A moment bootstrap for the t–J model on the martini lattice at n = 1/2

Spin-½ electrons move on an infinite two-dimensional lattice with sites A, B, C and D in each cell, and the operators c are projected so that no site is doubly occupied. Each cell's bonds, with the far end's cell offset in brackets, are of two types:
  α (spokes): A–B, C–A(1,0), D–A(0,1)
  β (triangles): B–C, B–D, C–D
Each site has three bonds.

  H = Σ_bonds [−t T_ij + J(S_i·S_j − (1/4) n_i n_j)],

with T_ij = Σ_σ (c†_iσ c_jσ + h.c.), n_i = n_i↑ + n_i↓ and S_i the spin at i. Here t = 1 and J = 1.5. There are n = 1/2 electrons per site, or 2 per cell, and e is the ground-state energy per site. Which families of operators raise the lower bound on e most?

Bounds on e are rounded outwards (lower ones down, upper ones up), and a tiny safety margin can shift even round values. Gaps and percentages come from the rounded bounds.

For any operators O_a, the matrix ⟨O_a† O_b⟩ is positive semidefinite. The expectation values (moments) of a ground state averaged over the symmetries of H obey this. So the least energy of all symmetric moments that do, and that have the given density, is a lower bound, which a sum of squares certifies. Sites are named by position, so B10 is site B of cell (1,0). The equations of motion
  [c↑(A11), H] = −[c↑(C01) + c↑(D10) + c↑(B11)] − 0.375 [n(C01) + n(D10) + n(B11)] c↑(A11) + 0.75([S(C01) + S(D10) + S(B11)]·σ c(A11))↑ + 0.5 n(A11) [c↑(C01) + c↑(D10) + c↑(B11)] − (S(A11)·σ [c(C01) + c(D10) + c(B11)])↑,
  [c↑(B00), H] = −[c↑(A00) + c↑(C00) + c↑(D00)] − 0.375 [n(A00) + n(C00) + n(D00)] c↑(B00) + 0.75([S(A00) + S(C00) + S(D00)]·σ c(B00))↑ + 0.5 n(B00) [c↑(A00) + c↑(C00) + c↑(D00)] − (S(B00)·σ [c(A00) + c(C00) + c(D00)])↑
suggest which O to try, with σ the Pauli matrices.

Positive density matrices on single bonds, kept throughout, give e ≥ −1.5001. At that optimum the amplitudes g = ⟨c†_i↑ c_j↑⟩ around site A have Σg² = 3 × 0.250² ≈ 0.188, about at Pauli's limit ⟨n↑⟩(1 − ⟨n↑⟩) = 0.250 × 0.750 ≈ 0.188. Operators are taken from windows: those of radius 0 to 6, counted in bonds, around the sites B00 C00 hold 2, 5, 10, 20, 31, 44 and 64 sites. Taking as O every c_i and c†_i in the largest window gives −1.3907. That optimum has Σg² = 3 × 0.159² ≈ 0.076. The site is empty, spin up or spin down with probabilities 0.490, 0.255 and 0.255, and Cauchy–Schwarz limits Σg² to 0.490 × 0.255 ≈ 0.125. With windows of radius 0, 1, 2, 3, 5 and 6 this bound is −1.5001, −1.4141, −1.4028, −1.3943, −1.3912 and −1.3907.

Upper bounds come from trial states. Uncorrelated sites, filled at random, have energy −9/64. A Fermi sea with one fixed spin direction on each site in a tripled cell (a net spin of 0.17 per site, densities that differ by up to 0.63 on equivalent sites) gives e ≤ −0.7773. Separate strips holding 17/18 of the bonds, in matrix-product states of bond dimension 120, give e ≤ −1.1035. A gap is the distance from a lower bound to −1.1035, relative to the energy −9/64 + 1.1035 ≈ 0.9629 gained over the uncorrelated sites.

Each round now tries every remaining family and keeps the best. One-site operators fill the window of radius 3, and the others that of radius 2, which has 10 bonds. Here a pair i, j is a bond; a triple i, j, k is any three connected sites; l is two bonds from i; ñ_i = n_i − 2/3. Adjoints and all spin components are included. The 5-site ρ is the density matrix of the sites A00 B00 C00 D00 A01. A ground state also has ⟨[H, O]⟩ = 0, which is tried for number-conserving O of low degree whose equation needs no new moments. Trials above a size limit were skipped. Each entry is the rise of the rounded lower bound, in percent of the distance 0.2872 from −1.3907 to the upper bound, and 0 stands for anything under 0.05.
family | new moments at first | round 1 | round 2 | round 3 | round 4 | round 5
{n_i, S_i, c†_i c_j} | 156 | 31.7 | 0.6 | 0.2 | 0.1 | 0
c_i c_j | 25 | 1.6 | 0 | 0 | 0 | 0
ñ_i c_j | 208 | 10.9 | 3.6 | 1.2 | 0.8 | kept
S_i c_j | 246 | 66.1 | 13.0 | kept | kept | kept
S_i S_j | 34 | 0 | 0 | 0 | 0 | 0
c†_i c_j c_k | 1330 | 16.3 | not tried | not tried | not tried | not tried
ñ_i ñ_j c_k | 577 | 1.1 | 1.7 | 0.4 | not tried | not tried
c_i c_j c_k | 153 | 1.6 | 0 | 0 | 0 | 0
c†_i c_l | 72 | 0 | 0 | 0 | 0 | 0
S_i c_l | 358 | 0.3 | 5.0 | 2.4 | kept | kept
S_i S_l | 57 | 0 | 0 | 0 | 0 | 0
5-site ρ | 280 | 66.9 | kept | kept | kept | kept
⟨[H, O]⟩ = 0 | 0 | no equations | no equations | no equations | 0.1 | 0.2
Once 5-site ρ is in, the gain from S_i c_l grows from 0.3% to 5.0%. Most of what S_i c_j offered in round 1 is also supplied by 5-site ρ. Most of what {n_i, S_i, c†_i c_j} offered in round 1 is also supplied by 5-site ρ.

In the ladder each row adds to those above it. The last columns are some uncertified means at one optimum. Sums and limits use their unrounded values.
added | moments | largest matrix | seconds for this solve alone | lower bound | gap | T_ij on α | S_i·S_j on α | n_i n_j on α | T_ij on β | S_i·S_j on β | Σg² | its Cauchy–Schwarz limit
bonds only | 8 | 2 | <0.1 | −1.5001 | 41% | 1.000 | 0.000 | 0.000 | 1.000 | 0.000 | 0.188 | 0.125
c_i | 90 | 64 | 0.2 | −1.3907 | 30% | 0.638 | −0.138 | 0.184 | 0.780 | −0.080 | 0.076 | 0.125
5-site ρ | 370 | 64 | 0.5 | −1.1986 | 9.9% | 0.559 | −0.099 | 0.179 | 0.581 | −0.114 | 0.059 | 0.125
S_i c_j | 594 | 84 | 0.8 | −1.1613 | 6.0% | 0.483 | −0.086 | 0.203 | 0.608 | −0.120 | 0.044 | 0.125
S_i c_l | 1047 | 108 | 2 | −1.1544 | 5.3% | 0.482 | −0.078 | 0.197 | 0.606 | −0.124 | 0.044 | 0.124
ñ_i c_j | 1357 | 128 | 4 | −1.1521 | 5.0% | 0.485 | −0.075 | 0.190 | 0.608 | −0.124 | 0.044 | 0.124
⟨[H, O]⟩ = 0 | 1357 | 128 | 3 | −1.1514 | 5.0% | 0.479 | −0.072 | 0.188 | 0.611 | −0.127 | 0.043 | 0.123

From the bound −1.1514 after round 5, leaving out c_i costs 0.0408; S_i c_j costs 0.0270; 5-site ρ costs 0.0147; S_i c_l costs 0.0042; ñ_i c_j costs 0.0027; ⟨[H, O]⟩ = 0 costs 0.0007.

The gap 0.0479 of the best bound splits among the terms of H by the difference of their uncertified means:
term | coefficient per site | mean in the bound | in the best trial state | part of the gap
T_ij on α bonds | −0.75 | 0.47943 | 0.40314 | 0.057
S_i·S_j on α bonds | 1.125 | −0.07195 | −0.03906 | 0.037
n_i n_j on α bonds | −9/32 | 0.18822 | 0.16450 | 0.007
T_ij on β bonds | −0.75 | 0.61123 | 0.62930 | −0.014
S_i·S_j on β bonds | 1.125 | −0.12723 | −0.15610 | −0.032
n_i n_j on β bonds | −9/32 | 0.20033 | 0.22558 | −0.007

Result: −1.1514 ≤ e ≤ −1.1035, a gap of 5.0%. The best mean-field energy found, −0.7773, is too high by 0.3262 to 0.3741.